Sturmian bounds for H₈⁷⁺ as a piece of the diamond lattice

Nuclei 1–8, each of charge 1, are fixed at (0,1,3), (1,0,2), (2,1,1), (3,0,0), (3,2,2), (3,4,0), (4,1,3) and (4,3,1), in units of 0.8/√3. An electron in ℝ³, at distances r₁, …, r₈ from them, has H = −½Δ − 1/r₁ − … − 1/r₈ in atomic units. We enclose its ground energy E.

Bounds are rounded outwards (lower ones down, upper ones up), and the ratios Mv/v up for E's lower bound and down for its upper one. Gaps and percentages of −E come from the printed bounds.

The point group C₂ makes the sites within {1,6}, {2,8}, {3,5} and {4,7} equivalent. The table gives the distances Rᵢⱼ, the potential of the other charges Zⱼ, and ⟨H⟩ (rounded up) in each nucleus's own 1s orbital. Distances, overlaps and matrices are shown rounded, but used unrounded.
site | to 1 | to 2 | to 3 | to 4 | to 5 | to 6 | to 7 | to 8 | Σ Zⱼ/Rᵢⱼ | 1s energy
1 | 0 | 0.8 | 1.31 | 2.01 | 1.53 | 2.4 | 1.85 | 2.26 | 4.56 | −4.31
2 | 0.8 | 0 | 0.8 | 1.31 | 1.31 | 2.26 | 1.53 | 2.01 | 5.62 | −4.83
3 | 1.31 | 0.8 | 0 | 0.8 | 0.8 | 1.53 | 1.31 | 1.31 | 6.70 | −5.37
4 | 2.01 | 1.31 | 0.8 | 0 | 1.31 | 1.85 | 1.53 | 1.53 | 5.12 | −4.69
Site 3 gives E ≤ −5.37, and merging all 8 units of charge gives E ≥ −32.

In the inner product of −½Δ + k²/2, k/rᵢ = Σₙ Pᵢₙ/n, where Pᵢₙ projects on the n² Sturmians of shell n about site i (hydrogen orbitals, all with exponent k). So H ≥ −k²/2 exactly when K = Σ ZᵢPᵢₙ/n is at most k (Birman–Schwinger). Past shell N, replacing 1/n by 1/(N+1) raises K and gives a lower bound on E, while replacing it by 0 gives an upper bound. As Σₙ Pᵢₙ = 1, either leaves a finite matrix.

For N = 1, K ≤ 4 + ½Σ ZᵢPᵢ₁, and that sum's nonzero eigenvalues are those of Mᵢⱼ = S(Rᵢⱼ)Zⱼ, with the overlap S(R) = (1+kR)e^(−kR). For a positive v, the top one lies between the least and greatest (Mv)ᵢ/vᵢ (Collatz–Wielandt). At k = 4.7, S(0.8) = 0.111, S(1.31) = 0.015, S(1.53) = 0.0061, S(1.85) = 0.0016, S(2.01) = 0.00081 and the rest are under 0.0005. Here are M, with its columns summed over equivalent sites, and a v:
M | 1,6 | 2,8 | 3,5 | 4,7 | v | Mv/v
1 | 1.000 | 0.111 | 0.022 | 0.002 | 1 | 1.136
2 | 0.111 | 1.001 | 0.126 | 0.022 | 1 | 1.260
3 | 0.022 | 0.126 | 1.111 | 0.126 | 1 | 1.385
4 | 0.002 | 0.022 | 0.126 | 1.006 | 1 | 1.157
So K ≤ 4 + 1.385/2 ≤ 4.7, and E ≥ −11.045.
For the upper bound, K ≥ Σ ZᵢPᵢ₁. At k = 2.4, S(0.8) = 0.428, S(1.31) = 0.180, S(1.53) = 0.118, S(1.85) = 0.064, S(2.01) = 0.046, S(2.26) = 0.028 and S(2.4) = 0.021. Here are M, with its columns summed over equivalent sites, and a v:
M | 1,6 | 2,8 | 3,5 | 4,7 | v | Mv/v
1 | 1.021 | 0.456 | 0.298 | 0.111 | 4 | 2.440
2 | 0.456 | 1.046 | 0.608 | 0.298 | 6 | 2.409
3 | 0.298 | 0.608 | 1.428 | 0.608 | 8 | 2.413
4 | 0.111 | 0.298 | 0.608 | 1.118 | 5 | 2.537
So K reaches 2.409 ≥ 2.4, and E ≤ −2.88.

More shells, with k tuned, give these bounds in interval arithmetic. Only functions invariant under C₂ are needed, as the ground state is positive.
N | functions | tail 8/(N+1) | lower | upper | gap/(−E) | time
1 | 4 | 4 | −10.8 | −2.9 | 116% | 20 ms
2 | 20 | 8/3 | −7.50 | −4.71 | 41% | 20 ms
3 | 56 | 2 | −6.95 | −5.98 | 14% | 30 ms
4 | 120 | 8/5 | −6.86 | −6.59 | 4.0% | 40 ms
6 | 364 | 8/7 | −6.824 | −6.789 | 0.51% | 0.1 s
8 | 816 | 8/9 | −6.818 | −6.804 | 0.21% | 0.5 s
10 | 1540 | 8/11 | −6.8152 | −6.8083 | 0.10% | 4.1 s
From N = 6 to 10 the gap falls like N^−3.2. The upper bound passes site 3's −5.37 by N = 3. An uncertified Ritz calculation in 380 Gaussians gives −6.8126.

A cut only misprices the weight beyond it. Here, uncertified, are the N = 10 trial state's weights ⟨Pᵢₙ⟩ in percent, the Gaussians' ⟨1/rᵢ⟩ = −∂E/∂Zᵢ, and the same derivative of the N = 2 lower bound.
site | n=1 | 2 | 3 | 4 | 5 | 6 | n>6 | ⟨1/rᵢ⟩ | at N=2
1 | 2.8 | 13.1 | 30.5 | 33.3 | 15.1 | 2.8 | 2.4 | 0.728 | 1.06
2 | 11.9 | 29.5 | 34.8 | 17.8 | 3.8 | 0.9 | 1.3 | 1.01 | 1.32
3 | 39.3 | 42.2 | 15.2 | 2.3 | 0.5 | 0.2 | 0.3 | 1.53 | 1.82
4 | 9.8 | 30.6 | 39.6 | 16.6 | 1.6 | 0.8 | 1.0 | 0.990 | 1.24
So ⟨−½Δ⟩ ≈ −6.813 + 2×0.728 + 2×1.01 + 2×1.53 + 2×0.990 ≈ 1.7. Cutting only some sites from 8 shells to 2 drops the lower bound from −6.818 to −7.114 for {1,6} (4.3% of −E), −6.940 for {2,8} (1.8%), −6.920 for {4,7} (1.5%) and −6.839 for {3,5} (0.31%).

Changing the charge of {3,5}, at N = 8:
charge | E
0.25 | [−4.767, −4.755]
0.5 | [−5.398, −5.386]
0.75 | [−6.080, −6.069]
1 | [−6.818, −6.804]
1.25 | [−7.610, −7.591]
1.5 | [−8.458, −8.431]
E is concave in it, with slope −2⟨1/r₃⟩. So the chords from 1 to 0.75 and 1.25 prove 1.4 ≤ ⟨1/r₃⟩ ≤ 1.62.